Two-sided bounds on the π ionization energies of o-xylylene

o-Xylylene, C₈H₈, is the planar ring C(CH₂)–C(CH₂)–CH–CH–CH–CH, numbered 1 to 6 in that order, with C7 on C1 and C8 on C2. The ring atoms lie on a circle in the yz plane, with z pointing from its centre to the middle of C1–C2 and numbers increasing from +z towards +y, and outside bonds are radial (120° angles within substituents). Its bonds, and their symmetric copies, are C1–C2 = 1.52, C2–C3 = 1.46, C3–C4 = 1.36, C4–C5 = 1.45, C1–C7 = 1.36 and C–H = 1.09 Å. Ĥ is the Coulomb Hamiltonian of 8 π electrons (48 more are frozen) in 8 orbitals: π₁² π₂² π₃² π₄² of Hartree–Fock (RHF) in cc-pVDZ, and the 4 virtual π combinations closest to the STO-3G space. Its rounded integrals define a finite-basis problem, not the continuum one. Energies are in eV, with totals counted from E(RHF) = −307.559 Eh. The Fock levels are π₁ −13.71 (18% each on C1 and C2), π₂ −10.52 (19% each on C3 and C6), π₃ −10.50 (21% each on C4 and C5), π₄ −7.12 (22% each on C7 and C8), π₅ 3.90 (21% each on C7 and C8), π₆ 8.13 (20% each on C3 and C6), π₇ 8.19 (21% each on C4 and C5) and π₈ 12.85 (19% each on C1 and C2). Percentages are uncertified weights of orbitals on atoms and, below, of vectors in excitations i → a of the RHF determinant (only the largest are listed).

ψ is the lowest of 900 ¹A₁ states (in C₂v). Bound the vertical ionization energies I₁ ≤ I₂ ≤ …, counted within each symmetry, to ²A₂ and ²B₁ states of C₈H₈⁺ in the same orbitals, with trial spaces of up to n + 1 holes and n particles (1h, 2h1p, …) and sharp floors under higher levels. Bounds are rounded outwards. Widths are taken from the printed bounds; other table entries, intermediate steps and diagnostics use unrounded values.

As exceptions, the intervals for I + ε and comparisons between bounds come from the printed numbers. In the tables, the Ritz value θ₁ is an upper bound, and so is rounded up.

A converged Temple bound fixes ψ's energy at −2.8130. Counted from there, Ritz values θ_j are upper bounds on I_j. Let W be the Gram matrix of their residuals, with W₁₁ = σ₁². Let β_m be level m + 1, rounded down after an untimed diagonalization and proved by a Cholesky factorization, so that I_(m+1) ≥ β_m. If θ_m < β_m, the eigenvalues of the m×m matrix θ_j δ_jk − W_jk/√((β_m − θ_j)(β_m − θ_k)) are lower bounds on I₁ to I_m (Lehmann; Temple for m = 1).

²A₂ has 1176 states, beginning with 88% π₄ hole, 80% π₂ hole, 42% π₄² → π₇ and 21% π₃ π₄ → π₅, and β₁ = 10.35, β₂ = 13.84 and β₃ = 14.85. The bare π₄ hole has θ = 7.116 + 2.813, and 17% of its variance is from 2h1p terms; its largest part is 6.6% π₁ π₂ π₄ → π₅ π₇. At 3h2p, θ₁ = 7.719, θ₂ = 10.619, W₁₁ = 5.813, W₂₂ = 8.059 and |W₁₂| = 0.2358. Temple gives I₁ ≥ 7.719 − 5.813/(10.35 − 7.719) ≈ 5.50. For m = 2 the diagonal is 7.719 − 5.813/6.121 = 6.77 and 10.619 − 8.059/3.221 = 8.12, and the coupling 0.2358/√(6.121×3.221) = 0.0531, so I₁ ≥ 6.76 and I₂ ≥ 8.11.
space | size | ms | θ₁ | σ₁ | I₁ ≥ (m = 1) | I₁ ≥ (m = 2) | I₁ ≥ (m = 3) | I₂ without β₁
1h | 2 | 4 | 9.93 | 6.89 | −103 | −86.38 | – | [−2.21, 13.34]
2h1p | 34 | 5 | 9.29 | 6.07 | −25.33 | −11.79 | – | [1.19, 12.31]
3h2p | 206 | 8 | 7.72 | 2.41 | 5.50 | 6.76 | – | [8.11, 10.62]
4h3p | 588 | 32 | 7.64 | 1.80 | 6.44 | 7.11 | 7.15 | [9.36, 10.46]
5h4p | 970 | 110 | 7.562 | 0.403 | 7.503 | 7.535 | 7.539 | [10.296, 10.361]
6h5p | 1142 | 190 | 7.5597 | 0.241 | 7.5388 | 7.5504 | 7.5516 | [10.339, 10.357]
At 6h5p, m = 3 is 2.6 times as tight as Temple.

²B₁ has 1176 states, beginning with 64% π₃ hole, 52% π₄² → π₅, 44% π₁ hole and 25% π₄² → π₆, and β₁ = 11.55, β₂ = 12.62 and β₃ = 14.04. The bare π₃ hole has θ = 10.501 + 2.813, and 19% of its variance is from 2h1p terms; its largest part is 7.9% π₂ π₃ π₄ → π₅ π₆. At 3h2p, Temple gives I₁ ≥ 10.503 − 3.078²/(11.55 − 10.503) ≈ 1.45.
space | size | ms | θ₁ | σ₁ | I₁ ≥ (m = 1) | I₁ ≥ (m = 2) | I₁ ≥ (m = 3) | I₃ without β₂
1h | 2 | 4 | 13.32 | 7.09 | – | – | – | –
2h1p | 34 | 5 | 11.90 | 5.92 | – | – | – | ≤ 14.54
3h2p | 206 | 8 | 10.51 | 3.08 | 1.45 | −80.26 | −5.20 | [8.26, 13.22]
4h3p | 588 | 31 | 10.24 | 1.79 | 7.79 | 7.88 | 9.26 | [10.41, 12.72]
5h4p | 970 | 120 | 10.16 | 0.634 | 9.86 | 9.96 | 10.04 | [12.15, 12.64]
6h5p | 1142 | 190 | 10.148 | 0.236 | 10.107 | 10.124 | 10.133 | [12.585, 12.624]
At 6h5p, m = 3 is 2.7 times as tight as Temple. At 3h2p, m = 2 is 10 times looser than Temple.

The best bounds, including those from β, compare with Koopmans' theorem (ε is the Fock level, as rounded) as follows, for the distinct tabulated levels enclosed to within 2 eV:
state | largest part | I | width/I | Koopmans' −ε | I + ε
1 ²A₂ | 88% π₄ hole | [7.5516, 7.5597] | 0.11% | 7.12 | [0.4316, 0.4397]
1 ²B₁ | 64% π₃ hole | [10.133, 10.148] | 0.15% | 10.50 | [−0.367, −0.352]
2 ²A₂ | 80% π₂ hole | [10.35, 10.357] | 0.068% | 10.52 | [−0.170, −0.163]
3 ²B₁ | 44% π₁ hole | [12.62, 12.624] | 0.032% | – | –